Limits on short-range order in an alloy on the star lattice

The infinite star lattice has sites (0,−5), (−5,0), (5,0), (3,1), (1,3), (0,5), repeated with periods (4,4) and (−4,8), with metric R² = x² + xy + y². A fraction θ of the sites hold solute atoms (n = 1), and the rest host atoms (n = 0). Each symmetry class of pairs has a mean P = ⟨nᵢnⱼ⟩ and a Warren–Cowley parameter α = (P − θ²)/(θ − θ²).

class | R² | example | pairs per site
1 | 3 | (5,0) to (3,1) | 1
2 | 4 | (3,1) to (1,3) | 1/2
3 | 13 | (5,0) to (1,3) | 2
5 | 27 | (7,0) to (1,3) | 1

Bound α₅ from both sides, over all arrangements with (θ, α₁, α₂, α₃) = (1/2, −0.15, 0.3, −0.25), (1/6, 0.3, −0.2, −0.1), (1/6, 0.2, 0.15, −0.2), (1/6, −0.05, 0, 0.35) or (1/3, −0.15, −0.1, −0.35).

An inequality that holds in every state of a small cluster can be averaged over all the cluster's symmetry images. That makes it a linear constraint on the moments (θ, P₁, P₂, P₃, P₅) in any configuration, periodic or not. Below, a, b, c, … are the values on a cluster's sites, in order, and brackets give the classes of their pairs. Coexisting domains of periodic structures attain any weighted mean of their moments.

For (1/2, −0.15, 0.3, −0.25), P = (1 + α)/4.
On the equilateral triangle a (4,−1), b (5,0), c (3,1) [all pairs in class 1], the integer N = a+b+c has ⟨N⟩ = 3θ and ⟨N²⟩ = 3θ + 6P₁, so (N−1)(N−2) ≥ 0 gives L₁ = 1 − 3θ + 3P₁ ≥ 0.
P₁ = (3θ + L₁ − 1)/3 ≥ 1/6, so α₁ ≥ −1/3. Let I be solute atoms only where y ≡ 0 mod 2 (6-site cell), with moments (1/3, 0, 1/3, 0, 0). Let II be host atoms only where y ≡ 0 mod 2 (6-site cell), with moments (2/3, 1/3, 2/3, 1/3, 1/3). The mixture (1/2) I + (1/2) II attains it.
On (5,0), (3,1) [in class 1], L₂ = ⟨a(1−b)⟩ = θ − P₁ ≥ 0.
P₁ = θ − L₂ ≤ 1/2, so α₁ ≤ 1. Let III be the pure host, with moments (0, 0, 0, 0, 0). Let IV be the pure solute, with moments (1, 1, 1, 1, 1). The mixture (1/2) III + (1/2) IV attains it.

Now fix α₁ = −0.15, so that P₁ = 17/80.
Trivially P₂ ≥ 0, so α₂ ≥ −1. Let V be solute atoms only where x + 2y ≡ 1, 2 mod 6 (6-site cell), with moments (1/2, 1/6, 0, 1/3, 1/6). Let VI be solute atoms only where x − y ≡ 1 mod 3 (6-site cell), with moments (1/2, 1/2, 0, 0, 1/2). The mixture (69/80) V + (11/80) VI attains it.
On (3,1), (1,3) [in class 2], L₃ = ⟨b(1−a)⟩ = θ − P₂ ≥ 0.
P₂ = θ − L₃ ≤ 1/2, so α₂ ≤ 1. The mixture (51/80) I + (9/40) II + (11/80) IV attains it.

Now fix α₂ = 0.3, so that P₁ = 17/80 and P₂ = 13/40.
On the triangle a (4,−1), b (5,0), c (1,3) [ab in class 1; ac, bc in 3], (a+b+c−1)(a+b+c−2) ≥ 0 gives L₄ = 1 − 3θ + P₁ + 2P₃ ≥ 0.
P₃ = (3θ + L₄ − 1 − P₁)/2 ≥ 23/160, so α₃ ≥ −17/40. Let VII be solute atoms only where x + y ≡ 0, 3, 5 mod 8 (12-site cell), with moments (1/2, 1/6, 1/6, 1/6, 1/2). The mixture (87/320) I + (51/160) VII + (11/80) VI + (87/320) II attains it.
On the sites of L₄, (a+b−c)(a+b−c−1) ≥ 0 gives L₅ = θ + P₁ − 2P₃ ≥ 0.
P₃ = (θ + P₁ − L₅)/2 ≤ 57/160, so α₃ ≤ 17/40. Let VIII be solute atoms only where 5x + y ≡ 4, 8, 11, 19 mod 24 (12-site cell), with moments (1/3, 0, 0, 1/6, 1/6). Let IX be solute atoms only where x − y ≡ 1, 2, 3 mod 8 (12-site cell), with moments (1/2, 1/6, 1/3, 1/3, 1/2). The mixture (3/80) III + (3/16) VIII + (27/40) IX + (1/10) IV attains it.

Now fix α₃ = −0.25, so that P₁ = 17/80, P₂ = 13/40 and P₃ = 3/16.
On (4,−3), (7,0), (1,3) [all pairs in class 5], (a+b+c−1)(a+b+c−2) ≥ 0 gives L₆ = 1 − 3θ + 3P₅ ≥ 0.
P₅ = (3θ + L₆ − 1)/3 ≥ 1/6, so α₅ ≥ −1/3. Let X be solute atoms only where 4x − y ≡ 4, 8, 11 mod 12 (6-site cell), with moments (1/2, 1/6, 1/3, 1/6, 1/6). Let XI be solute atoms only where x + y ≡ 0, 1, 7 mod 8 (12-site cell), with moments (1/2, 1/2, 1/6, 1/6, 1/6). The mixture (27/160) I + (1/8) V + (2/5) X + (11/80) XI + (27/160) II attains it.
On (7,0), (3,1), (1,3) [bc in 2; ab in 3; ac in 5], (a+b−c)(a+b−c−1) ≥ 0 gives L₇ = θ − P₂ + P₃ − P₅ ≥ 0.
P₅ = θ − P₂ + P₃ − L₇ ≤ 29/80, so α₅ ≤ 9/20. The mixture (27/80) I + (9/20) VII + (1/20) VI + (3/40) II + (7/80) IV attains it. These bounds on α₅ span 39% of a lone pair's range, −1 to 1.

For (1/6, 0.3, −0.2, −0.1), P = (1 + 5α)/36, so P₁ = 5/72, P₂ = 0 and P₃ = 1/72.
Trivially P₅ ≥ 0, so α₅ ≥ −1/5. Let XII be solute atoms only where 2x + y ≡ 4 mod 6 (6-site cell), with moments (1/6, 0, 0, 0, 0). Let XIII be solute atoms only at (0,−5), (1,−4), (−1,−3), (1,3), (−1,4), (0,5), with periods (8,8), (−8,16) (24-site cell), with moments (1/4, 1/4, 0, 0, 0). Let XIV be solute atoms only where 11x + 4y ≡ 4, 5, 7, 8, 17, 28, 31, 40, 41, 44 mod 60 (30-site cell), with moments (1/3, 0, 0, 1/6, 0). The mixture (2/9) III + (5/12) XII + (5/18) XIII + (1/12) XIV attains it.
On the sites of L₇, (b+c−a)(b+c−a−1) ≥ 0 gives L₈ = θ + P₂ − P₃ − P₅ ≥ 0.
P₅ = θ + P₂ − P₃ − L₈ ≤ 11/72, so α₅ ≤ 9/10. Let XV be solute atoms only at (−1,−3), (4,−3), (7,0), (−4,3), (1,3), (1,8), with periods (8,8), (−8,16) (24-site cell), with moments (1/4, 0, 0, 0, 1/4). The mixture (1/2) III + (5/18) XV + (1/12) VIII + (5/36) VI attains it. These bounds on α₅ span 92% of a lone pair's range, −1/5 to 1.

For (1/6, 0.2, 0.15, −0.2), P = (1 + 5α)/36, so P₁ = 1/18, P₂ = 7/144 and P₃ = 0.
Trivially P₅ ≥ 0, so α₅ ≥ −1/5. The mixture (37/144) III + (3/8) XII + (2/9) XIII + (7/48) I attains it.
P₅ = θ − P₂ + P₃ − L₇ ≤ 17/144, so α₅ ≤ 13/20. The mixture (71/144) III + (1/4) XV + (7/48) I + (1/9) VI attains it. These bounds on α₅ span 71% of a lone pair's range, −1/5 to 1.

For (1/6, −0.05, 0, 0.35), P = (1 + 5α)/36, so P₁ = 1/48, P₂ = 1/36 and P₃ = 11/144.
On a (4,−3), b (7,0), c (3,1), d (1,3) [cd in 2; ac, bc in 3; ab, ad, bd in 5], N = a+b−c+d has ⟨N⟩ = 2θ and ⟨N²⟩ = 4θ − 2P₂ − 4P₃ + 6P₅, so N(N−1) ≥ 0 gives L₉ = θ − P₂ − 2P₃ + 3P₅ ≥ 0.
P₅ = (P₂ + 2P₃ + L₉ − θ)/3 ≥ 1/216, so α₅ ≥ −1/6. Let XVI be solute atoms only where y ≡ 0, 1, 11 mod 12 (18-site cell), with moments (1/3, 1/3, 1/9, 1/9, 0). Let XVII be solute atoms only where x − y ≡ 1, 3, 6 mod 8 (12-site cell), with moments (1/2, 1/2, 1/3, 1/3, 1/6). The mixture (37/72) III + (7/18) XIV + (7/144) I + (1/48) XVI + (1/36) XVII attains it.
P₅ = θ + P₂ − P₃ − L₈ ≤ 17/144, so α₅ ≤ 13/20. The mixture (5/9) III + (1/36) XV + (7/24) VIII + (1/12) VII + (1/24) IX attains it. These bounds on α₅ span 68% of a lone pair's range, −1/5 to 1.

For (1/3, −0.15, −0.1, −0.35), P = (1 + 2α)/9, so P₁ = 7/90, P₂ = 4/45 and P₃ = 1/30.
On a (4,−1), b (5,0), c (7,0), d (3,1), e (1,3) [ab, ad, bd in 1; bc, de in 2; ac, ae, be, cd in 3; ce in 5], N = a+b+c+d+e has ⟨N⟩ = 5θ and ⟨N²⟩ = 5θ + 6P₁ + 4P₂ + 8P₃ + 2P₅, so (N−1)(N−2) ≥ 0 gives L₁₀ = 1 − 5θ + 3P₁ + 2P₂ + 4P₃ + P₅ ≥ 0.
P₅ = 5θ + L₁₀ − 1 − 3P₁ − 2P₂ − 4P₃ ≥ 11/90, so α₅ ≥ 1/20. Let XVIII be solute atoms only where x + 2y ≡ 1 mod 4 (6-site cell), with moments (1/3, 1/6, 0, 0, 1/6). Let XIX be solute atoms only at (−3,−8), (0,−5), (5,−5), (−1,−3), (4,−3), (−8,−1), (9,−1), (−7,0), (7,0), (15,1), (−4,3), (1,3), (9,4), (−5,5), (0,5), (3,8), (4,9), (7,12), with periods (−8,16), (20,8) (48-site cell), with moments (3/8, 1/6, 0, 0, 3/8). The mixture (1/15) XV + (1/5) XIV + (4/15) I + (1/3) XVIII + (2/15) XIX attains it.
P₅ = θ − P₂ + P₃ − L₇ ≤ 5/18, so α₅ ≤ 3/4. The mixture (1/90) III + (8/15) XV + (1/6) I + (1/5) VII + (4/45) VI attains it. These bounds on α₅ span 47% of a lone pair's range, −1/2 to 1. They rule out α₅ = 0.

The searches whose results were kept took 0.03 s, with candidate clusters and inequalities already listed.